Density-matrix bounds for triplet MnB as its bond stretches, (10e, 10o)

The bond length is set to r = 1.5, 1.74, 2.1, 2.5, 3, 3.5 and 4.4 Å. At each point H is the Coulomb Hamiltonian of 10 electrons in the 10 natural orbitals of a ³A₂ CASSCF/cc-pVDZ solution, with 10 inner orbitals (6 a₁, 2 b₁, 2 b₂) kept full. This finite model is defined by its integrals in double precision, and its lower bounds say nothing about the continuum.

Orbitals at 1.74 Å (C2v labels; main atomic weights):
1 (a₁): σ; B 2s 55%, Mn 3d 18%
2 (b₁), 3 (b₂): π; Mn 3d 66%, B 2p 33%
4 (a₁): nonbonding σ; Mn 3d 49%, B 2s 23%
5 (a₁), 6 (a₂): Mn 3dδ
7 (a₁): nonbonding σ; B 2p 44%, Mn 4s 23%, Mn 3d 23%
8 (b₁), 9 (b₂): π*; B 2p 63%, Mn 3d 34%
10 (a₁): σ*; Mn 4s 53%, B 2p 20%

E(r) is H's lowest triplet eigenvalue, in millihartree (mEh) from −1174.003 hartree. The correlation energy will mean its depth below Φ, the high-spin determinant of these orbitals with most weight in that state. How do the lower bounds hold up along this path, and what do they prove about its shape?

Energy bounds are rounded outwards (lower ones down, upper ones up). The gaps and percentages that follow come from the printed numbers.

⟨H⟩ is linear in the one- and two-electron density matrices (the moments), so its minimum under conditions that every state obeys is a lower bound, here certified in interval arithmetic. The minimizing moments are called the optimum. With annihilators a, occupations n = a†a and their total N, ⟨B†B⟩ ≥ 0 for any linear combination B of monomials aa (D), a†a† (Q) or a†a (G). For aaa (T1) or a†aa (T2), the three-electron terms cancel in ⟨B†B + BB†⟩ ≥ 0. T2′ is ⟨B†B + CC†⟩ ≥ 0, where C is of type a†aa and B adds single annihilators to it. The moments are averaged over the triplet (Ψ's below, too), and obey the sum rules ⟨S²⟩ = 2 and ⟨X(N − 10)⟩ = 0 for X = 1 or a†a.

Full CI gives the trial state Ψ (³A₂), which is numerically exact, so the gaps below are the lower bounds' own slack.
r | natural occupations | weight of Φ | correlation energy | E ≤
1.5 Å | 1.96 1.84 1.84 1.83 1.00 1.00 0.16 0.16 0.16 0.04 | 0.72 | 260 | −345.57
1.74 Å | 1.92 1.69 1.69 1.35 1.00 1.00 0.65 0.32 0.32 0.08 | 0.32 | 386 | −385.15
2.1 Å | 1.87 1.39 1.39 1.00 1.00 1.00 1.00 0.61 0.61 0.13 | 0.09 | 570 | −393.23
2.5 Å | 1.84 1.21 1.21 1.03 1.00 1.00 0.98 0.79 0.79 0.15 | 0.06 | 659 | −371.63
3 Å | 1.82 1.08 1.08 1.03 1.00 1.00 0.99 0.92 0.92 0.16 | 0.03 | 878 | −340.4
3.5 Å | 1.90 1.03 1.03 1.02 1.00 1.00 0.99 0.97 0.97 0.09 | 0.03 | 979 | −328.17
4.4 Å | 1.92 1.01 1.01 1.00 1.00 1.00 1.00 0.99 0.99 0.08 | 0.03 | 1067 | −323.58
At 1.74 Å, 2.1 Å, 2.5 Å, 3 Å, 3.5 Å and 4.4 Å, Φ is a poor reference. It may lie well above the Hartree–Fock determinant, which would make the relative gaps there look smaller.

Lower bounds, with each gap as a share of the correlation energy:
r | DQ | DQG | DQG+T1 | DQG+T1+T2′
1.5 Å | −4677 (1666%) | −408.7 (24%) | −384.1 (15%) | −353.17 (2.9%)
1.74 Å | −5144 (1233%) | −468.1 (21%) | −439.1 (14%) | −399.00 (3.6%)
2.1 Å | −5641 (921%) | −474.7 (14%) | −447.8 (9.6%) | −408.72 (2.7%)
2.5 Å | −5997 (854%) | −447.5 (12%) | −424.5 (8.0%) | −391.22 (3.0%)
3 Å | −6173 (664%) | −415.6 (8.6%) | −395.0 (6.2%) | −365.3 (2.8%)
3.5 Å | −5955 (575%) | −393.6 (6.7%) | −373.5 (4.6%) | −340.10 (1.2%)
4.4 Å | −6032 (535%) | −386.9 (5.9%) | −367.0 (4.1%) | −331.66 (0.76%)
mean seconds | 0.2 | 0.3 | 1 | 8.3

Next is the DQG optimum, uncertified. An eigenvalue is the least value of a condition's mean square over B with coefficients of norm 1 (– if above −10⁻⁵). At every point another triplet is so close that the optimum may resemble a mixture of states.
r | DQG gap | largest difference from Ψ's occupations | T1 eigenvalue | T2 eigenvalue | gap closed by T1
1.5 Å | 63.13 | 0.15 | −0.042 | −0.052 | 39%
1.74 Å | 82.95 | 0.17 | −0.061 | −0.073 | 35%
2.1 Å | 81.47 | 0.23 | −0.090 | −0.12 | 33%
2.5 Å | 75.87 | 0.24 | −0.12 | −0.14 | 30%
3 Å | 75.2 | 0.40 | −0.10 | −0.15 | 27%
3.5 Å | 65.43 | 0.37 | −0.074 | −0.12 | 31%
4.4 Å | 63.32 | 0.39 | −0.089 | −0.12 | 31%

At 1.74 Å, where the DQG gap is largest in mEh, Ψ has the leading weights |2222110000⟩ 0.320, |2221111000⟩ 0.180, |2220112000⟩ 0.083 (digits are occupations of that point's natural orbitals, in order). The DQG optimum violates T2, for example on orbitals 1 [σ], 7 [nonbonding σ] and 10 [σ*]. Take B₁ = a†₇↓a₇↑a₁↑ and B₂ = a†₇↓a₁₀↑a₁↑ (braces are anticommutators).
rounded mean of | Ψ | DQG
{B₁†, B₁} = n₁↑n₇↑(1−n₇↓) + (1−n₁↑)(1−n₇↑)n₇↓ = n₇↓ + n₁↑n₇↑ − n₁↑n₇↓ − n₇↑n₇↓ | 0.172 | 0.294
{B₂†, B₂} = n₁↑(1−n₇↓)n₁₀↑ + (1−n₁↑)n₇↓(1−n₁₀↑) | 0.020 | 0.001
{B₁†, B₂} = [n₁↑(1−n₇↓) − (1−n₁↑)n₇↓]a†₇↑a₁₀↑ = (n₁↑ − n₇↓)a†₇↑a₁₀↑ | 0.007 | 0.072
In the last column the cross term's size exceeds the Cauchy–Schwarz limit √(0.294×0.001) = 0.017. For B = B₁ − 3B₂, ⟨B†B + BB†⟩ = 0.294 + 9×0.001 − 6×0.072 = −0.129, against 0.310 in Ψ. Alone, this 2×2 block gives E ≥ −467.9, closing 0.2% of the gap.

That optimum also violates T1, for example on orbitals 4, 7 [nonbonding σ]. For B = a₇↓a₇↑a₄↑, {B†, B} = n₄↑n₇↑n₇↓ + (1−n₄↑)(1−n₇↑)(1−n₇↓) = 1 − n₄↑ − n₇↑ − n₇↓ + n₄↑n₇↑ + n₄↑n₇↓ + n₇↑n₇↓ has the mean 0.010 in Ψ, but −0.023 in that optimum. Alone, this inequality gains next to nothing.

At 4.4 Å, Ψ has the leading weights |2111111110⟩ 0.074, |2121111100⟩ 0.050, |2211111010⟩ 0.050. The DQG optimum violates T2, for example on orbitals 5 [Mn 3dδ] and 10 [outer Mn pσ]. For B = a†₁₀↓a₁₀↑a₅↑, {B†, B} = n₅↑n₁₀↑(1−n₁₀↓) + (1−n₅↑)(1−n₁₀↑)n₁₀↓ = n₁₀↓ + n₅↑n₁₀↑ − n₅↑n₁₀↓ − n₁₀↑n₁₀↓ has the rounded mean 0.000 in Ψ, but −0.071 in that optimum. Alone, this inequality, the better of two tried, gives E ≥ −386.0, closing 1.4% of the gap.

One point's lower bound and another's upper bound enclose E(4.4 Å) − E(2.1 Å), which the trial energies put at 69.65.
conditions | at least | at most | width over that
DQG | −386.9 − (−393.23) = 6.33 | −323.58 − (−474.7) = 151.12 | 208%
DQG+T1 | −367.0 − (−393.23) = 26.23 | −323.58 − (−447.8) = 124.22 | 141%
DQG+T1+T2′ | −331.66 − (−393.23) = 61.57 | −323.58 − (−408.72) = 85.14 | 34%
Even the last rung cannot show that 2.1 Å is lower than 1.74 Å.